Order of two Bloch levels at M in a simple cubic lattice with space group P4̄3m

A particle in the infinite continuum has H = −∇² + V, with

V = −0.1 C₁ − 0.1 C₂
C₁ = cos x + cos y + cos z
C₂ = sin x sin y sin z

Lengths are in units of a/2π and energies of (2πħ/a)²/2m, for a cube of side a. Reciprocal vectors G = (h, j, l) have integer entries, and |G|² = h² + j² + l².

At Bloch vector k = (1/2, 1/2, 0), sector A is even under (x, y, z) → (−y, −x, z), and odd under (−x, y, −z). Sector B is even under (y, x, z), and odd under (−y, −x, z). Bound their lowest levels, E_A and E_B, and Δ = E_B − E_A.

Bounds are rounded outwards (lower ones down, upper ones up). Percentages, and bounds on Δ for this V, come from the printed numbers.

Term by term V ≥ −(0.1×3 + 0.1×1) = −0.4, and subdividing the cell proves V ≥ v = −0.301.

Sector A has symmetrized waves of kinetic energy 0.5, 1.5, 1.5, …, of which eleven are needed.

function | kinetic energy t | mean square
f₁ = sin(x/2) sin(y/2) | 0.5 | 1/4
f₂ = sin(x/2) sin(y/2) cos z | 1.5 | 1/8
f₃ = cos(x/2) cos(y/2) sin z | 1.5 | 1/8
f₄ = sin(3x/2) sin(y/2) + sin(x/2) sin(3y/2) | 2.5 | 1/2
f₅ = sin(3x/2) sin(y/2) cos z + sin(x/2) sin(3y/2) cos z | 3.5 | 1/4
f₆ = cos(3x/2) cos(y/2) sin z + cos(x/2) cos(3y/2) sin z | 3.5 | 1/4
f₇ = sin(x/2) sin(y/2) cos 2z | 4.5 | 1/8
f₈ = cos(x/2) cos(y/2) sin 2z | 4.5 | 1/8
f₉ = cos(3x/2) cos(3y/2) sin z | 5.5 | 1/8
f₁₀ = cos(3x/2) cos(y/2) sin 2z + cos(x/2) cos(3y/2) sin 2z | 6.5 | 1/4
f₁₁ = cos(3x/2) cos(3y/2) sin 2z | 8.5 | 1/8

C₁f₁ = −f₁ + f₂ + (1/2) f₄
C₂f₁ = (1/4) f₃ − (1/4) f₆ + (1/4) f₉
Vf₁ = 0.1 f₁ − 0.1 f₂ − 0.025 f₃ − 0.05 f₄ + 0.025 f₆ − 0.025 f₉
C₁f₂ = (1/2) f₁ − f₂ + (1/2) f₅ + (1/2) f₇
C₂f₂ = (1/8) f₈ − (1/8) f₁₀ + (1/8) f₁₁
Vf₂ = −0.05 f₁ + 0.1 f₂ − 0.05 f₅ − 0.05 f₇ − 0.0125 f₈ + 0.0125 f₁₀ − 0.0125 f₁₁

So f₁ has energy θ = 0.5 + 0.1 = 0.6, and squared couplings (after normalization) w₂ = 0.1²/2 = 0.005, w₃ = 0.025²/2 = 0.0003125, w₄ = 0.05²×2 = 0.005, w₆ = 0.025² = 0.000625 and w₉ = 0.025²/2 = 0.0003125. Orthogonal to f₁ and f₂, H ≥ t + v ≥ 1.5 − 0.301 = 1.199. So E = 0.591 is a lower bound if the Schur complement of H − E on f₁ and f₂ is nonnegative. Each other function lowers that by at most the product of its couplings over t + v − E, which leaves 1/4 × [[a, b], [b, c]], with
a = 0.009 − 0.0003125/0.608 − 0.005/1.608 − 0.000625/2.608 − 0.0003125/4.608 ≥ 0.00506
c = 0.5045 − 0.0025/2.608 − (17/12800)/3.608 − (1/6400)/5.608 − (1/12800)/7.608 ≥ 0.50313
b = −0.05
As a > 0 and ac ≥ b², E_A ≥ 0.591. From above, f₁ + u f₂ has energy (0.6 − 0.1 u + 0.8 u²)/(1 + 0.5 u²), and u = 0.1 gives E_A ≤ 0.5951.

Sector B starts at t = 0.5, 1.5, 1.5, …, of which eleven are needed.

function | t | mean square
g₁ = sin(x/2 + y/2) | 0.5 | 1/2
g₂ = sin(x/2 + y/2) sin z | 1.5 | 1/4
g₃ = sin(x/2 + y/2) cos z | 1.5 | 1/4
g₄ = sin(3x/2 + y/2) + sin(x/2 + 3y/2) | 2.5 | 1
g₅ = sin(3x/2 + y/2) cos z + sin(x/2 + 3y/2) cos z | 3.5 | 1/2
g₆ = sin(3x/2 − y/2) sin z − sin(x/2 − 3y/2) sin z | 3.5 | 1/2
g₇ = sin(x/2 + y/2) sin 2z | 4.5 | 1/4
g₈ = sin(x/2 + y/2) cos 2z | 4.5 | 1/4
g₉ = sin(3x/2 + 3y/2) sin z | 5.5 | 1/4
g₁₀ = sin(3x/2 − y/2) sin 2z − sin(x/2 − 3y/2) sin 2z | 6.5 | 1/2
g₁₁ = sin(3x/2 + 3y/2) sin 2z | 8.5 | 1/4

C₁g₁ = g₃ + (1/2) g₄
C₂g₁ = (1/4) g₂ + (1/4) g₆ − (1/4) g₉
Vg₁ = −0.025 g₂ − 0.1 g₃ − 0.05 g₄ − 0.025 g₆ + 0.025 g₉
C₁g₃ = (1/2) g₁ + (1/2) g₅ + (1/2) g₈
C₂g₃ = (1/8) g₇ + (1/8) g₁₀ − (1/8) g₁₁
Vg₃ = −0.05 g₁ − 0.05 g₅ − 0.0125 g₇ − 0.05 g₈ − 0.0125 g₁₀ + 0.0125 g₁₁

Here θ = 0.5, and w₂ = 0.025²/2 = 0.0003125, w₃ = 0.1²/2 = 0.005, w₄ = 0.05²×2 = 0.005, w₆ = 0.025² = 0.000625 and w₉ = 0.025²/2 = 0.0003125. Keeping g₁ and g₃, with E = 0.4913 below 1.5 − 0.301:
a = 0.0087 − 0.0003125/0.7077 − 0.005/1.7077 − 0.000625/2.7077 − 0.0003125/4.7077 ≥ 0.00503
c = 0.50435 − 0.0025/2.7077 − (17/12800)/3.7077 − (1/6400)/5.7077 − (1/12800)/7.7077 ≥ 0.50303
b = −0.05
As a > 0 and ac ≥ b², E_B ≥ 0.4913. From above, g₁ + u g₃ has energy (0.5 − 0.1 u + 0.75 u²)/(1 + 0.5 u²), and u = 0.1 gives E_B ≤ 0.4951.

So far −0.1038 ≤ Δ ≤ −0.0959, which already puts B lower. Now let P project on a sector's n functions of least kinetic energy, listed above or not. Ritz's upper bound ignores the rest. Schur's lower bound keeps the couplings to them, but lowers V to −0.301 among them. Aronszajn's lowers W = V + 0.301 ≥ 0 to WP(PWP)⁻¹PW, and also bounds the second level, which Temple's inequality needs.

sector | n | Ritz (upper) | Schur | Aronszajn | Temple | (upper − best lower)/splitting | time
A | 1 | 0.600 | 0.587 | 0.588 | 0.581 | 12% | 5 ms
A | 3 | 0.5947 | 0.5912 | 0.5912 | 0.5872 | 3.5% | 4 ms
A | 9 | 0.591833 | 0.591768 | 0.591768 | 0.591462 | 0.065% | 5 ms
A | 23 | 0.59177216 | 0.59177215 | 0.59177215 | 0.59177209 | 1.0×10⁻⁵% | 5 ms
B | 1 | 0.500 | 0.489 | 0.489 | 0.483 | 11% | 5 ms
B | 3 | 0.4948 | 0.4914 | 0.4915 | 0.4887 | 3.3% | 5 ms
B | 9 | 0.492009 | 0.491937 | 0.491937 | 0.491675 | 0.072% | 5 ms
B | 20 | 0.49194192 | 0.49194150 | 0.49194150 | 0.49193884 | 0.00042% | 6 ms

Hence −0.09983066 ≤ Δ ≤ −0.09983023, and B is lower. Among all the levels at this k (uncertified), E_A is band 4 and E_B is shared by bands 2 and 3.

First-order perturbation theory gives Δ = −0.1. Second order gives 0.6 − 0.0053125/1 − 0.005/2 − 0.000625/3 − 0.0003125/5 ≈ 0.5919167 for A, which is provably too high, by about 0.14% of |Δ|. For B it gives 0.5 − 0.0053125/1 − 0.005/2 − 0.000625/3 − 0.0003125/5 ≈ 0.4919167, which is provably too low, by about 0.025% of |Δ|.

By Hellmann–Feynman, ⟨C⟩ is a level's slope in that term's amplitude. Every term has mean 0 in g₁. The means in the converged states are uncertified, and the last column is proved.

term | mean in f₁ | in state A | in state B | Δ without the term
C₁ | −1 | −0.85 | 0.15 | [−0.000001, 0.000001]
C₂ | 0 | 0.01 | 0.01 | [−0.1000, −0.0999]